Delsarte–Yudin bounds for 30 particles on the sphere S¹⁹ with the Gaussian core exp(−2r²)

N = 30 classical particles lie on the unit sphere in ℝ²⁰, and r is the chord between two. The energy E sums exp(−2r²) over all 435 pairs, and E₀ is its minimum.

Bounds are rounded outwards (lower ones down, upper ones up). Gaps come from the printed bounds.

With t = x·y = 1 − r²/2, a pair has f(t) = exp(4t − 4). The zonal polynomials of S¹⁹ are P₁ = t, P₂ = (20t² − 1)/19, P₃ = (22t³ − 3t)/19, P₄ = (176t⁴ − 44t² + 1)/133, … By the addition theorem, each structure factor S_k = 1 + (1/15) Σ_pairs P_k(t) is a sum of squares. For h = Σ c_k P_k,
E = 450 c₀ − 15 h(1) + Σ_pairs (f − h) + 15 Σ_(k≥1) c_k S_k,
so E₀ ≥ 450 c₀ − 15 h(1) if h ≤ f and c₁, c₂, … ≥ 0.

Where should h touch f? The uniform moments are ⟨t^j⟩ = 0, 1/20, 0, … If S₁ to S_m vanished, a particle's 29 partners would have Σ t^j = 30⟨t^j⟩ − 1 = −1, 1/2, −1, … up to j = m. Rule m, the Gauss or Radau quadrature for these sums, puts w partners at each root t of a polynomial. As f's derivatives are nonnegative, its Hermite interpolant there is an h ≤ f. Each has c_k ≥ 0, and proves E₀ ≥ 15 Σ w f. The last column is the rule's own 1 + Σ w P_(m+1)(t), which no real configuration can make negative. All entries are calculated from the unrounded t and w.
m | polynomial | t (w) | f(t) | lower bound | S_(m+1)
1 | 29t + 1 | −1/29 (29) | 0.01596 | 6.940 | −0.49
2 | (t + 1)(56t + 1) | −1 (0.49), −0.018 (28.51) | 0.0003355, 0.01705 | 7.294 | 0.59
At m = 3, 18t² + 38t + 1 has a root outside (−1, 1). Rule 2 has S₄ = 1.7, S₅ = 0.49, S₆ = 1.4, S₇ = 0.51, S₈ = 1.5, and nothing negative up to k = 14, so by duality those degrees add nothing.

For an explicit h of degree 2, round the nodes to −1, 0, 0 (doubled where h is tangent). Calculated unrounded and shown to 5 decimals, f's divided differences are
order 0: 0.00034, 0.01832, 0.01832
order 1: 0.01798, 0.07326
order 2: 0.05528
h = 0.00034 + 0.01798(t + 1) + 0.05528(t + 1)t
= 0.01832 + 0.07326t + 0.05528t²
= 0.02108 + 0.07326 P₁ + 0.05252 P₂.
Here f − h = (t + 1)t² f⁽³⁾(ξ)/6 ≥ 0, h(1) = 0.14686 and E₀ ≥ 7.28.

The best of 1000 numerical descents has, numerically, 2 kinds of site (18 + 12). Its pairs lie at t = −1 (×9), −1/11 (×66), 0 (×360), where f = 0.0003355, 0.01273, 0.01832. Its verified energy gives 7.294 ≤ E₀ ≤ 7.437. Random positions average 11.803, so the correlation energy (the amount that the upper bound saves) is 4.366. Relative to the correlation energy, the gap is 11% at degree 1 and 3.3% at 2.

Of the remaining gap of 0.143, Σ (f − h) supplies 24.9% (all shares are uncertified, and from unrounded values). Here the trial's pairs are assigned to the relaxed optimum's nearest shell in t:
r | partners, relaxed | partners, trial | share of gap
1.427 | 28.5 | 28.4 | 24.9%
2.000 | 0.49 | 0.6 | under 0.1%
The S_k supply 75.1%. Forbidding P_k at degree 2 adds the last column to the relative gap. A 0 means zero within the solvers' tolerance.
k | c_k | relaxed S_k | trial S_k | share of gap | loss
1 | 0.0701 | 0 | 0 | 0% | 164%
2 | 0.0495 | 0 | 0.14 | 75.1% | 8.1%

No slack term can exceed the gap, so a ground state has every r ≥ 0.85 (by interval bounds on the last f − h; the trial's least is 1.414) and S₁ ≤ 0.143/(15c₁) ≤ 0.14, or |Σx| ≤ 2.1.